Certified correlations of the spin-1 Heisenberg branched chain

Each cell n ∈ ℤ has spins aₙ, bₙ and cₙ of length 1 (ħ = 1), and

H = Σₙ [aₙ·cₙ + cₙ·aₙ₊₁ + aₙ·bₙ].

Bound the mean of O = aₙ·cₙ, averaged over n, in every ground state, and then other correlations.

Bounds are rounded outwards (lower ones down, upper ones up). Widths come from the printed bounds.

The spectrum of O runs from −2 to 1. A matrix-product state of bond dimension χ = 48 has energy at most U = −3.8828 per cell. A ground state of H is a trial state for H + tΣₙO, so if that operator's energy is at least L(t), then t⟨O⟩ ≥ L(t) − U.

For t = 1, that operator is the sum of the translates of

K = 2 a₂·c₂ + c₁·a₂ + a₂·b₂.

The lowest sectors of K begin at −4 for total spin 0, −4.646 for 1 and −5.4853 for 2. The lowest is a root of λ³ + 6λ² + λ − 10. So ⟨O⟩ ≥ (−5.486 + 3.8828)/1 ≥ −1.604.

For t = −0.5, take

K = 0.5 a₂·c₂ + c₁·a₂ + a₂·b₂.

The lowest sectors of K begin at −2.5 for total spin 0, −2.866 for 1 and −(2 + √23)/2 ≈ −3.398 for 2. So ⟨O⟩ ≤ (−3.398 + 3.8828)/(−0.5) ≤ −0.969.

Averaged over translations, any state's density matrix on the consecutive sites c₁, a₂, b₂, c₂, a₃, b₃, c₃ (written c₁…c₃) has equal marginals on its first and last four spins. Minimizing the energy over all such matrices, at round values of t picked with hindsight from the optimization below, gives:

t | L(t) | ⟨O⟩
−0.5 | −3.346 | ≤ −1.073
−0.2 | −3.6636 | ≤ −1.096
−0.1 | −3.7817 | ≤ −1.011
0.2 | −4.1631 | ≥ −1.402
0.5 | −4.577 | ≥ −1.389
1 | −5.321 | ≥ −1.439

With t optimized for each side, and shown rounded, the interval closes as follows. Each row rests on separate certificates, which are not printed. Widths are fractions of the operator's spectral range.

best cluster tried of each length, by L(0) | L(0) | best t (lower, upper) | ⟨O⟩ | width | time
c₁…c₂ | −4.00001 | 1.025, −0.587 | −1.603 to −0.975 | 21% | 0.6 s
b₁…c₂ | −3.957 | 0.87, −0.4406 | −1.602 to −1.021 | 19% | 0.1 s
a₁…c₂ | −3.950 | 0.70, −0.463 | −1.495 to −1.037 | 15% | 0.3 s
c₁…c₃ | −3.905 | 0.354, −0.283 | −1.382 to −1.106 | 9.2% | 1 s

Without any U, c₁…c₃ allows −2 to 1; with U = −2.99999 (χ = 1), −1.887 to 0.001; with U = −3.783 (χ = 2), −1.538 to −0.881; with U = −3.8739 (χ = 4), −1.405 to −1.077.

The same method bounds other means. The last two columns, from the density matrix that gives L(0) and from the trial state, are uncertified.

operator | spectral range | proved on c₁…c₃ | width | at L(0) | trial state
aₙ·cₙ | 3 | −1.382 to −1.106 | 9.2% | −1.252 | −1.236
aₙ·bₙ | 3 | −1.516 to −1.268 | 8.3% | −1.401 | −1.411
(aₙ·bₙ)² | 3 | 2.263 to 2.740 | 16% | 2.504 | 2.521
bₙ·cₙ | 3 | 0.885 to 0.989 | 3.5% | 0.953 | 0.937
(bₙ·cₙ)² | 3 | 1 to 1.027 | 0.90% | 1.001 | 1.001
(cₙ·aₙ₊₁)² | 3 | 2.066 to 2.495 | 14% | 2.279 | 2.251
bₙ·aₙ₊₁ | 3 | −0.998 to −0.616 | 13% | −0.829 | −0.739
aₙ·aₙ₊₁ | 3 | 0.624 to 0.877 | 8.4% | 0.768 | 0.710
bₙ·bₙ₊₁ | 3 | 0.683 to 0.956 | 9.1% | 0.866 | 0.821

These averages over n have consequences. The spins aₙ and cₙ are entangled for at least some n, as −1.106 < −1, the limit for separable states. The spins aₙ and bₙ are entangled for at least some n, as −1.268 < −1.